Spin-polarized electrons in a Landau level at ν = 4/9 with V₁, V₃ and V₅ repulsion: bounds in the thermodynamic limit

Spin-polarized electrons are restricted to a Landau level of the infinite plane, at filling ν = 4/9. Pairs of relative angular momentum m have the energies V₁ = 1, V₃ = 0.5 and V₅ = 0.5, and the others none. The magnetic length is 1. Bound e, the least energy per particle of a translation-invariant state.

Bounds are rounded outwards (lower ones down, upper ones up). Gaps come from the printed numbers.

Uniform Hartree–Fock has e₀ = 2ν Σ V_m = 16/9. Fourier components b_G of the local filling add Σ b_G² U(G)/(2ν), where U = 4 Σ V_m L_m(G²) exp(−G²/2) = (8 − 20 G² + 13 G⁴ − (11/3) G⁶ + (5/12) G⁸ − (1/60) G¹⁰) exp(−G²/2). These periodic states (the crystals are triangular), averaged over translations, bound e from above. Each shows its first shells with |b_G| > 0.002, with U at the unrounded G, and r collects the other shells and the rounding.
Stripes of wave number 1.15, G ≈ 1.15, 2.30, 3.45: e₀ + (9/8)·[2·0.313²·(−1.542) + 2·0.054²·(−1.388) + 2·0.092²·(−0.494) + r] ≤ 1.416, with r ≈ −0.003.
Electron crystal, G ≈ 1.80, 3.11, 3.59: e₀ + (9/8)·[6·0.197²·(−1.001) + 6·0.045²·(−0.407) + 6·0.010²·(−0.590) + r] ≤ 1.509, with r ≈ −0.001.
Two-electron bubbles, G ≈ 1.27, 2.20, 2.54: e₀ + (9/8)·[6·0.177²·(−1.423) + 6·0.027²·(−1.388) + 6·0.055²·(−1.152) + r] ≤ 1.426, with r ≈ −0.0183.
Three-electron bubbles, G ≈ 1.04, 1.80, 2.07: e₀ + (9/8)·[6·0.173²·(−1.460) + 6·0.036²·(−1.001) + 6·0.058²·(−1.305) + r] ≤ 1.417, with r ≈ −0.025.

The pair projector on m has the Fourier transform 4π L_m(q²) exp(−q²/2), with Laguerre's L_m. A positive-definite interaction costs at least its Hartree energy less its self-energy, which for that projector is ν − (−1)^m per particle. Pairs with even m don't occur, so their energies can be changed freely, and the others can be lowered. So use any pair energies w_m with w_m ≤ V_m for odd m and P(x) = Σ w_m L_m(x) ≥ 0 for x = q² ≥ 0. Then e ≥ −(5/9) Σ_even w_m + (13/9) Σ_odd w_m.
With w₀, …, w₄ = 1.882, 1, 0.77, 0.416, 0.209, Σ w_m L_m(x) = 4.277 − 4.624 x + 3.272 x²/2! − 1.252 x³/3! + 0.209 x⁴/4!. An exact root count shows P ≥ 0, with local minima of 0.00099 at q ≈ 1.51 and 0.0052 at q ≈ 3.11. So e ≥ (−5/9)·2.861 + (13/9)·1.416 ≥ 0.455.
With w₀, …, w₆ = 1.614, 1, 0.797, 0.5, 0.385, 0.229, 0.115, Σ w_m L_m(x) = 4.64 − 7.469 x + 8.622 x²/2! − 6.63 x³/3! + 3.255 x⁴/4! − 0.919 x⁵/5! + 0.115 x⁶/6!. An exact root count shows P ≥ 0, with local minima of 8.8×10⁻⁵ at q ≈ 1.31, 0.0084 at q ≈ 2.47 and 0.30 at q ≈ 4.01. So e ≥ (−5/9)·2.911 + (13/9)·1.729 ≥ 0.880.

The table gives the best such bound, with w_m to six places, as more m are used, so its rows are separate certificates that can beat the more coarsely rounded working above. It also describes the dual optimum (uncertified): the rings where P = 0, which carry all its structure factor, and its pairs per particle in each channel, which would be 8/9 without correlations.
m ≤ | e ≥ | gap | first rings, q | pairs, m = 1, 3, … | time
0 | 0.000 | 391% | – | – | 6 ms
2 | 0.000 | 391% | – | – | 60 ms
4 | 0.456 | 265% | 1.51, 3.11 | 0.46, 0 | 0.3 s
6 | 0.881 | 148% | 1.31, 2.48, 4.02 | 0.54, 0.69, 0 | 0.2 s
8 | 0.881 | 148% | 1.31, 2.48, 4.02 | 0.54, 0.69, 0, 3.30 | 0.3 s
12 | 0.890 | 145% | 1.33, 2.43, 3.31 | 0.48, 0.82, 0, 3.11 | 0.3 s
20 | 0.908 | 140% | 1.28, 2.38, 2.57 | 0.56, 0.70, 0, 2.85 | 0.4 s
32 | 0.908 | 140% | 1.28, 2.33, 2.52 | 0.57, 0.68, 0, 2.86 | 0.3 s
So 0.908 ≤ e ≤ 1.416, with the lower bound from the row m ≤ 20, whose own certificate isn't printed. Gaps are shares of e₀ − 1.416 ≈ 0.362, and include the trial state's error.

Other fillings, with m ≤ 20:
ν | e ≥ | e ≤ | best state tried
1/6 | 0.000 | 0.085 | electron crystal
1/4 | 0.052 | 0.521 | electron crystal
1/3 | 0.417 | 0.884 | two-electron bubbles
2/5 | 0.711 | 1.204 | two-electron bubbles
1/2 | 1.156 | 1.662 | three-electron bubbles